Keeping one direction of a positive remainder for a sech-type well on the line

(a) A particle on the line has H = −d²/dx² + V with V = −2 sech²x − 12 sech⁴x (ħ²/2m = 1). E₀ is its lowest energy. Compare V with a solvable potential, then improve that bound by the Cauchy–Schwarz inequality.
(b) As in (a), with V = −6 sech²x − 12 sech⁴x.
(c) As in (a), with V = −10 sech²x − 12 sech⁴x.

Bounds are rounded outwards (lower ones down, upper ones up). Percentages come from the rounded numbers as printed.

(a) The ground state has no node, so work among even states. Put y = sech²x ∈ (0, 1], so that y′ = −2y tanh x, tanh²x = 1 − y and V = −2y − 12y².

With the Pöschl–Teller potential V₀ = −20y, H₀ has levels eₙ = −(4 − 2n)² for n < 2, and a continuum from 0. It has φ = sech⁴x at energy e₀ = −16 and a gap Δ = 12 above it. The remainder P = V − V₀ is nonnegative,
  V − V₀ = 18y − 12y² = y(18 − 12y) ≥ 0
and dropping it gives E₀ ≥ −16.

Keep instead P ≥ |Pφ⟩⟨Pφ|/⟨P⟩ and H₀ ≥ e₀ + Δ(1 − |φ⟩⟨φ|). Their sum exceeds e₀ by at least the lower eigenvalue δ of a 2 × 2 matrix on the span of φ and Pφ, with trace Δ + ⟨P²⟩/⟨P⟩ and determinant Δ⟨P⟩. Averaging over the normalized φ², ⟨yⁿ⁺¹⟩/⟨yⁿ⟩ = 2(n + 4)/(2n + 9), so ⟨y⟩ = 8/9, ⟨y²⟩ = 80/99, ⟨y³⟩ = 320/429 and ⟨y⁴⟩ = 896/1287. Then
  ⟨P⟩ = ⟨18y − 12y²⟩ = 16 − 320/33 = 208/33
  ⟨P²⟩ = ⟨324y² − 432y³ + 144y⁴⟩ = 2880/11 − 46080/143 + 14336/143 = 5696/143
  trace = 12 + (5696/143)/(208/33) = 3096/169 and determinant = 832/11
so E₀ ≥ −16 + δ = −16 + 1548/169 − √((1548/169)² − 832/11) > −9.7152. From above, φ itself gives E₀ ≤ −16 + 208/33 = −320/33 < −9.6969.

Take ψ = (1 + 3y/2)φ with φ = sech³x, so that ψ′/φ = (−3 − 15y/2) tanh x. Averaging over the normalized φ², ⟨yⁿ⁺¹⟩/⟨yⁿ⟩ = 2(n + 3)/(2n + 7), so ⟨y⟩ = 6/7, ⟨y²⟩ = 16/21, ⟨y³⟩ = 160/231 and ⟨y⁴⟩ = 640/1001. Then
  norm = ⟨1 + 3y + 9y²/4⟩ = 1 + 18/7 + 12/7 = 37/7
  kinetic = ⟨9 + 36y + 45y²/4 − 225y³/4⟩ = 9 + 216/7 + 60/7 − 3000/77 = 729/77
  potential = ⟨−2y − 18y² − 81y³/2 − 27y⁴⟩ = −12/7 − 96/7 − 2160/77 − 17280/1001 = −60804/1001
and E₀ ≤ (729/77 − 60804/1001)/(37/7) = −51327/5291 < −9.7008.

So −9.7152 ≤ E₀ ≤ −9.7008, a gap of 0.33% of the zero-point energy (4.30). Numerically (uncertified) E₀ ≈ −9.70140. On the same scale the lower bounds −16.0000 and −9.7152 miss it by 146% and 0.32%, and the upper bounds −9.6969 and −9.7008 by 0.10% and 0.014%. The projection recovers 99.8% of what dropping P lost.

(b) Put y = sech²x ∈ (0, 1], so that y′ = −2y tanh x, tanh²x = 1 − y and V = −6y − 12y².

With the Pöschl–Teller potential V₀ = −99y/4, H₀ has levels eₙ = −(9/2 − 2n)² for n < 9/4, and a continuum from 0. It has φ = (sech x)^(9/2) at energy e₀ = −81/4 and a gap Δ = 14 above it. The remainder P = V − V₀ is nonnegative,
  V − V₀ = 75y/4 − 12y² = y(75/4 − 12y) ≥ 0
and dropping it gives E₀ ≥ −81/4.

Averaging over the normalized φ², ⟨yⁿ⁺¹⟩/⟨yⁿ⟩ = (2n + 9)/(2(n + 5)), so ⟨y⟩ = 9/10, ⟨y²⟩ = 33/40, ⟨y³⟩ = 429/560 and ⟨y⁴⟩ = 1287/1792. Then
  ⟨P⟩ = ⟨75y/4 − 12y²⟩ = 135/8 − 99/10 = 279/40
  ⟨P²⟩ = ⟨5625y²/16 − 450y³ + 144y⁴⟩ = 37125/128 − 19305/56 + 11583/112 = 6237/128
  trace = 14 + (6237/128)/(279/40) = 10409/496 and determinant = 1953/20
so E₀ ≥ −81/4 + δ = −81/4 + 10409/992 − √((10409/992)² − 1953/20) > −13.28578. From above, φ itself gives E₀ ≤ −81/4 + 279/40 = −531/40 = −13.275.

Take ψ = (1 + 4y/3)φ with φ = (sech x)^(7/2), so that ψ′/φ = (−7/2 − 22y/3) tanh x. Averaging over the normalized φ², ⟨yⁿ⁺¹⟩/⟨yⁿ⟩ = (2n + 7)/(2(n + 4)), so ⟨y⟩ = 7/8, ⟨y²⟩ = 63/80, ⟨y³⟩ = 231/320 and ⟨y⁴⟩ = 429/640. Then
  norm = ⟨1 + 8y/3 + 16y²/9⟩ = 1 + 7/3 + 7/5 = 71/15
  kinetic = ⟨49/4 + 469y/12 + 22y²/9 − 484y³/9⟩ = 49/4 + 3283/96 + 77/40 − 9317/240 = 917/96
  potential = ⟨−6y − 28y² − 128y³/3 − 64y⁴/3⟩ = −21/4 − 441/20 − 154/5 − 143/10 = −362/5
and E₀ ≤ (917/96 − 362/5)/(71/15) = −30167/2272 < −13.27772.

So −13.28578 ≤ E₀ ≤ −13.27772, a gap of 0.17% of the zero-point energy (4.72). Numerically (uncertified) E₀ ≈ −13.278027. On the same scale the lower bounds −20.25000 and −13.28578 miss it by 148% and 0.16%, and the upper bounds −13.27500 and −13.27772 by 0.064% and 0.0065%. The projection recovers 99.9% of what dropping P lost.

(c) Put y = sech²x ∈ (0, 1], so that y′ = −2y tanh x, tanh²x = 1 − y and V = −10y − 12y².

With the Pöschl–Teller potential V₀ = −30y, H₀ has levels eₙ = −(5 − 2n)² for n < 5/2, and a continuum from 0. It has φ = sech⁵x at energy e₀ = −25 and a gap Δ = 16 above it. The remainder P = V − V₀ is nonnegative,
  V − V₀ = 20y − 12y² = y(20 − 12y) ≥ 0
and dropping it gives E₀ ≥ −25.

Averaging over the normalized φ², ⟨yⁿ⁺¹⟩/⟨yⁿ⟩ = 2(n + 5)/(2n + 11), so ⟨y⟩ = 10/11, ⟨y²⟩ = 120/143, ⟨y³⟩ = 112/143 and ⟨y⁴⟩ = 1792/2431. Then
  ⟨P⟩ = ⟨20y − 12y²⟩ = 200/11 − 1440/143 = 1160/143
  ⟨P²⟩ = ⟨400y² − 480y³ + 144y⁴⟩ = 48000/143 − 53760/143 + 258048/2431 = 160128/2431
  trace = 16 + (160128/2431)/(1160/143) = 59456/2465 and determinant = 18560/143
so E₀ ≥ −25 + δ = −25 + 29728/2465 − √((29728/2465)² − 18560/143) > −16.8966. From above, φ itself gives E₀ ≤ −25 + 1160/143 = −2415/143 < −16.8881.

Take ψ = (1 + y)φ with φ = sech⁴x, so that ψ′/φ = (−4 − 6y) tanh x. Averaging over the normalized φ², ⟨yⁿ⁺¹⟩/⟨yⁿ⟩ = 2(n + 4)/(2n + 9), so ⟨y⟩ = 8/9, ⟨y²⟩ = 80/99, ⟨y³⟩ = 320/429 and ⟨y⁴⟩ = 896/1287. Then
  norm = ⟨1 + 2y + y²⟩ = 1 + 16/9 + 80/99 = 355/99
  kinetic = ⟨16 + 32y − 12y² − 36y³⟩ = 16 + 256/9 − 320/33 − 3840/143 = 10160/1287
  potential = ⟨−10y − 32y² − 34y³ − 12y⁴⟩ = −80/9 − 2560/99 − 10880/429 − 3584/429 = −88112/1287
and E₀ ≤ (10160/1287 − 88112/1287)/(355/99) = −77952/4615 < −16.8910.

So −16.8966 ≤ E₀ ≤ −16.8910, a gap of 0.11% of the zero-point energy (5.11). Numerically (uncertified) E₀ ≈ −16.89125. On the same scale the lower bounds −25.0000 and −16.8966 miss it by 159% and 0.10%, and the upper bounds −16.8881 and −16.8910 by 0.062% and 0.0049%. The projection recovers 99.9% of what dropping P lost.